Slowest relaxation of a stirred mixture of 3 species

N particles react by
2A ⇌ A + B, k = 1 forward, 1 back
2A ⇌ A + C, k = 2 forward, 6 back
A + B ⇌ 2C, k = 2 forward, 18 back
A + C ⇌ 2B, k = 6 forward, 2 back
at rates k·nn′/N, or k·n(n − 1)/N for like reactants. Bound the master equation's least nonzero decay rate Δ, over all compositions, as N → ∞.

All bounds are rounded outwards (lower ones down, upper ones up). The percentage width comes from the printed bounds.

Write dp/dt = −Hp/N. Detailed balance holds at A:B:C = 3:3:1, so H is similar to a sum of positive terms hᵢⱼ, one for each pair of particles. Two particles: H = [[6,−1,−6,0,0], [−2,3,0,0,−36], [−4,0,12,−4,0], [0,0,−6,4,0], [0,−2,0,0,36]] on AA,AB,AC,BB,CC; and H = 0 on any other pair. So a pair term has norm at most 38.058.

Upper bounds. The fractions obey a′ = −3a² − ab + 2b² + 18c², b′ = a² − 3ab + 12ac − 4b² + 18c², c′ = 2a² + 4ab − 12ac + 2b² − 36c². Near an equilibrium, linear observables are eigenfunctions up to an error of order 1/√N, so each nonzero eigenvalue x of the linearized dynamics is at least Δ. Its matrix is minus the Jacobian. For example, by composition A:B:C,
3:3:1 has [[21,−9,−36], [−9,33,−72], [−12,−24,108]]/7, x(7x² − 162x + 612) = 0, so Δ ≤ (81 − 3√253)/7 ≤ 4.7546.

Lower bounds. H² sums products of pair terms that coincide (≥ 0), share one particle (T) or are disjoint (R ≥ 0). If T + tR ≥ κH for n particles and some fixed t, averaging over the n-subsets of N particles gives T + tR(n − 3)/(N − 3) ≥ κH(N − 2)/(n − 2). For large N the left side is at most H², so Δ ≥ κ/(n − 2). For n = 3, κ is the least generalized eigenvalue away from the zero mode. On the class of connected states on which H acts:
AAA,AAB,AAC,ABB,ABC,ACC,BBB,BBC,BCC,CCC: H = [[18,−2,−12,0,0,0,0,0,0,0], [−6,12,0,−2,−6,−36,0,0,0,0], [−12,0,30,−4,−1,−12,0,0,0,0], [0,−2,−12,10,0,0,0,0,−36,0], [0,−4,−2,0,15,0,−12,0,0,−108], [0,−4,−4,0,0,60,0,−4,0,0], [0,0,0,0,−6,0,12,0,0,0], [0,0,0,0,0,−12,0,4,0,0], [0,0,0,−4,0,0,0,0,36,0], [0,0,0,0,−2,0,0,0,0,108]], T = [[294,−42,−360,28,24,180,0,0,0,0], [−126,100,228,−26,−54,−1188,0,144,36,648], [−360,76,696,−96,−36,−864,12,24,144,0], [84,−26,−288,90,12,216,0,0,−252,0], [48,−36,−72,8,264,144,−132,0,0,−9072], [60,−132,−288,24,24,2088,0,−192,0,0], [0,0,12,0,−66,0,96,0,0,648], [0,48,24,0,0,−576,0,24,0,0], [0,4,48,−28,0,0,0,0,72,0], [0,8,0,0,−168,0,24,0,0,7776]], κ = −10.87
That proves nothing.

Lower bounds on Δ as n grows. Knabe's version uses only the n-particle gap ε and the pair term's norm, and the other columns are κ/(n − 2):
n | largest matrix | gap ε of H ≥ | Knabe (ε − 38.058)/(n − 2) | t = 0 | t = 1 | t = 100 | seconds
3 | 10 | 3.257 | none | fails (≈ −11) | fails (≈ −11) | fails (≈ −11) | 0.01
4 | 15 | 8.045 | none | fails (≈ −3.5) | fails (≈ −2.2) | 2.65 | 0.02
5 | 21 | 14.38 | none | fails (≈ −1.4) | 1.33 | 4.710 | 0.02
7 | 36 | 27.88 | none | 0.566 | 3.81 | 4.738 | 0.02
10 | 66 | 42.26 | 0.525 | 1.81 | 4.25 | 4.7460 | 0.03
15 | 136 | 66.08 | 2.15 | 2.54 | 4.47 | 4.7497 | 0.08
25 | 351 | 113.6 | 3.28 | 2.94 | 4.60 | 4.7519 | 0.6

So 4.7519 ≤ Δ ≤ 4.7546, a width of 0.057% of the upper bound. A worst state (uncertified) at n = 25, t = 100 has mean composition 43:43:14%, against 43:43:14% for the best equilibrium above.